Is there a bond in the 11nπ state of LiH³⁺?

An electron in ℝ³ has H = −½Δ − 3/r_A − 1/r_B in atomic units, with A and B fixed R apart. In ξ = (r_A+r_B)/R and η = (r_B−r_A)/R, the level that becomes 11n in the united atom, 11nπ, has axial angular momentum m = 1, no node in ξ and 9 nodes in η. With its energy E(R), does W = E + 3/R have a well, or dip under its limit at infinite R?

Bounds are rounded outwards (lower ones down, upper ones up), with the well's depth rounded down and distances after "good to" up. The percentage comes from the printed numbers.

The levels 2pπ, 3dπ, … differ only in η nodes and never cross. At large R the first 9 go to A's n = 2 to 8 and B's n = 2 to 3, so 11nπ ends at −1/18 on A (in a tie B's state is lower, as it feels the larger neighbour), with n = 9 and parabolic numbers n₁ = 0, n₂ = 7. There W ≈ −1/18 + 2/R − 63/(2R²) − 963/R³ (uncertified), which repels at long range through the charges 1 and 2 of the fragments.

With E = −2p²/R², 2r_Ar_B(H−E) is the sum of X = −∂(ξ²−1)∂ + 1/(ξ²−1) + p²(ξ²−1) − 4Rξ on ξ > 1 and Y = −∂(1−η²)∂ + 1/(1−η²) + p²(1−η²) − 2Rη on |η| < 1. X's lowest eigenvalue α and Y's tenth β grow with p and cancel at the level, so 11nπ lies above a trial energy exactly when α + β > 0 there. On Laguerre and Legendre series, X and Y are diagonal plus a sum of squares. Dropping the squares beyond a cut gives exact floors under α and β, and zeroing the coefficients beyond it gives ceilings.
An uncertified scan of the curve suggests three distances, and their energies the trial value W = −0.041, where p² = 1.5R + 0.0205R²:
R = 60, p² ≈ 163.80: α ≥ −209 and β ≥ 211, so α + β ≥ 2.
R = 70, p² ≈ 205.45: α ≤ −243.3 and β ≤ 242.2, so α + β ≤ −1.1.
R = 80, p² ≈ 251.20: α ≥ −277.9 and β ≥ 278.5, so α + β ≥ 0.6.
So W is under −0.041 at 70 but above it at 60 and 80, and has a minimum between. Shorter cuts at N Laguerre and L Legendre terms show how many that takes:
N | L | W(60) ≥ | W(70) ≤ | W(80) ≥ | well? | time
2 | 15 | −0.06334 | −0.03685 | −0.09575 | undecided | 10 ms
2 | 17 | −0.04741 | −0.03975 | −0.07183 | undecided | 10 ms
3 | 19 | −0.04006 | −0.04112 | −0.05412 | undecided | 10 ms
3 | 21 | −0.03926 | −0.04149 | −0.04170 | undecided | 10 ms
3 | 24 | −0.03921 | −0.04154 | −0.04082 | yes | 10 ms
4 | 27 | −0.03907 | −0.04155 | −0.04075 | yes | 20 ms

Closer triples narrow it. W(70) is at least 0.00011 under W(68) and 1.5×10⁻⁵ under W(72). W(70.8) is at least 8.7×10⁻⁸ under W(70.6) and 1.1×10⁻⁶ under W(71). W(70.72) is at least 2.5×10⁻⁹ under W(70.7) and 9.6×10⁻⁹ under W(70.74). So a minimum lies within 0.02 of 70.72, where W ≤ −0.04156.

Here are more enclosures along 11nπ. The kinetic energy T, and W's slope, which the virial theorem gives as −(W+T)/R from unrounded values, are uncertified.
R | E | W + 1/18 | T | slope
42 | [−0.0864, −0.0863] | [0.0405, 0.0407] | 0.117 | −0.0024
57 | [−0.0899, −0.0898] | [0.0182, 0.0184] | 0.0792 | −0.00074
70 | [−0.0845, −0.0844] | [0.0139, 0.0141] | 0.0432 | −2.3×10⁻⁵
90.4 | [−0.0732, −0.0731] | [0.0155, 0.0157] | 0.0399 | 4×10⁻⁷
110 | [−0.0684, −0.0683] | [0.0144, 0.0146] | 0.0498 | −7.9×10⁻⁵
180 | [−0.0623, −0.0622] | [0.0099, 0.0101] | 0.0541 | −4.7×10⁻⁵

To cover the gaps between these points, note that the product RE falls as R grows, with slope −T. So a floor under E at R keeps W ≥ −0.043 inwards as far as (RE + 3)/(−0.043):
E(90.4) ≥ −0.0732 gives RW ≥ −3.61728, good to 84.2.
E(84.2) ≥ −0.0759 gives RW ≥ −3.39078, good to 78.9.
E(78.9) ≥ −0.079 gives RW ≥ −3.2331, good to 75.2.
E(75.2) ≥ −0.0813 gives RW ≥ −3.11376, good to 72.5.
E(72.5) ≥ −0.0829 gives RW ≥ −3.01025, good to 70.1.
E(70.1) ≥ −0.0844 gives RW ≥ −2.91644, good to 67.9.
E(67.9) ≥ −0.0857 gives RW ≥ −2.81903, good to 65.6.
E(65.6) ≥ −0.0869 gives RW ≥ −2.70064, good to 62.9.
E(62.9) ≥ −0.0881 gives RW ≥ −2.54149, good to 59.2.
E(59.2) ≥ −0.0893 gives RW ≥ −2.28656, good to 53.2.
E(53.2) ≥ −0.0902 gives RW ≥ −1.79864, good to 42.
E(42) ≥ −0.0864 gives RW ≥ −0.6288, good to 15.
E(15) ≥ −0.068 gives RW ≥ 1.98, good to 0.
That is 13 steps. W ≥ −0.0418 takes 32 steps (0.5 s). W ≥ −0.0416 takes 79 steps (1.2 s).

So the least W for R ≤ 90.4 is in [−0.0416, −0.04156], a gap of 2.5% of the depth 0.00159 that comes next. Leaving the well outwards costs at least 0.00159 hartree, as W(90.4) ≥ −0.03997. Its bottom is at least 0.013 above −1/18, so this well is only metastable.